Temple and Schur bounds for Ni₅ as a square pyramid

All 5 sites are Ni²⁺ (s = 1). H = Σ J Sᵢ·Sⱼ over 8 bonds (model values, cm⁻¹):
J = 20 on 1–5, 2–5, 4–5
J = 15 on 3–5
J = 10 on 1–2, 2–3, 3–4
J = 9 on 1–4
Bound E(S), the lowest energy of total spin S, and find the ground state's spin.

Bounds are rounded outwards (lower ones down, upper ones up), and the squared elements w and the terms of Schur's sum are rounded up. Errors and differences come from the printed numbers.

With S(…) summing spins, H is H₀ = 10 S(1,3)·S(2,4) + 20 S(1,2,3,4)·S₅ plus V = −S₁·S₄ − 5 S₃·S₅. If S(1,3), S(2,4) and S(1,2,3,4) have spins a, b and c, H₀ has Kambe's levels ε = −5 a(a+1) − 5 b(b+1) − 5 c(c+1) + 10 S(S+1) − 20. Piece by piece,
  −S₁·S₄ ≥ −1×1 = −1
  −5 S₃·S₅ ≥ −5×1×1 = −5
So V ≥ −1 − 5 = −6.

By Weyl, a sector's nth level is at least its nth ε − 6; ρ is this bound for n = 2. Its first Kambe state has ⟨H⟩ = η ≥ E, where each bond of V adds J × projection factors × the dot product of the groups it joins. V's squared elements w to other states follow from 6j symbols, and only nonzero ones are listed. Temple gives E ≥ η − Σw/(ρ − η) if η < ρ. The Schur complement gives E ≥ L if L < ρ and Σ w/(ε − 6 − L) ≤ η − L.

S = 0, 6 multiplets: (a, b, c) = (2, 2, 1) at ε = −90, (1, 2, 1) at −70, (2, 1, 1) at −70, (1, 1, 1) at −50, …
  η = −90 − 1×(1/2)×(1/2)×(−5) − 5×(1/4)×(−2) = −86.25, and ρ = −76.
  To (1, 2, 1) at −70: w = (−1 − 2×5)²×3/16 < 22.69
  To (2, 1, 1) at −70: w = 3/16 = 0.1875
  To (1, 1, 1) at −50: w = 5/16 = 0.3125
  Temple: E ≥ −86.25 − 23.19/10.25 ≥ −88.52.
  Schur: L = −88.15 works, as 22.69/12.15 + 0.1875/12.15 + 0.3125/32.15 ≤ 1.868 + 0.016 + 0.01 = 1.894 ≤ 1.9.

S = 1, 15 multiplets: (a, b, c) = (2, 2, 2) at ε = −90, (2, 2, 1) at −70, (1, 2, 2) at −70, (2, 1, 2) at −70, …
  η = −90 − 1×(1/2)×(1/2)×(−3) − 5×(1/4)×(−3) = −85.5, and ρ = −76.
  To (2, 2, 1) at −70: w = 5²×7/16 < 10.938
  To (1, 2, 2) at −70: w = (−1 − 5)²×7/16 = 15.75
  To (2, 1, 2) at −70: w = 7/16 = 0.4375
  To (1, 2, 1) at −50: w = 5²×7/48 < 3.6459
  To (1, 1, 2) at −50: w < 0.14584
  Temple: E ≥ −85.5 − 30.91724/9.5 ≥ −88.76.
  Schur: L = −87.9 works, as 10.938/11.9 + 15.75/11.9 + 0.4375/11.9 + 3.6459/31.9 + 0.14584/31.9 ≤ 0.9192 + 1.3236 + 0.0368 + 0.1143 + 0.0046 = 2.3985 ≤ 2.4.

S = 2, 15 multiplets: (a, b, c) = (2, 2, 3) at ε = −80, (1, 2, 3) at −60, (2, 1, 3) at −60, (2, 2, 2) at −50, …
  η = −80 + 0 − 5×(1/4)×(−4) = −75, and ρ = −66.
  To (1, 2, 3) at −60: w = (−3×1 − 2×5)²×1/18 < 9.3889
  To (2, 1, 3) at −60: w = 1/2 = 0.5
  To (2, 2, 2) at −50: w = 5²×2/5 = 10
  To (1, 2, 2) at −30: w = 5²×14/45 < 7.7778
  Temple: E ≥ −75 − 27.6667/9 ≥ −78.08.
  Schur: L = −76.61 works, as 9.3889/10.61 + 0.5/10.61 + 10/20.61 + 7.7778/40.61 ≤ 0.885 + 0.0472 + 0.4853 + 0.1916 = 1.6091 ≤ 1.61.

Diagonalization certifies −87.69443 ≤ E(0) ≤ −87.69442. Errors from that upper end, relative to η − E ≈ −86.25 + 87.69442 = 1.44442, with Schur and Ritz keeping the lowest Kambe states exactly:
  Weyl: ≥ −96 (575%)
  Temple: ≥ −88.52 (57%)
  1 state: ≥ −88.15 (32%), ≤ −86.25 (100%)
  3 states: ≥ −87.6966 (0.15%), ≤ −87.680 (1.0%)
  4 states: ≥ −87.69476 (0.024%), ≤ −87.6921 (0.16%)
Second-order perturbation theory, −86.25 − 22.69/20 − 0.1875/20 − 0.3125/40 ≈ −87.40, is too high by 20% of η − E.

For other spins Weyl gives E(3) ≥ −66 from (2, 2, 4), E(4) ≥ 14 from (2, 2, 4), E(5) ≥ 114 from (2, 2, 4). That leaves S = 0 and 1 open. With every sector diagonalized, E(0) ≤ −87.69442 and any other spin has E ≥ −87.111, so 0 is lowest, by at least 0.58342 cm⁻¹.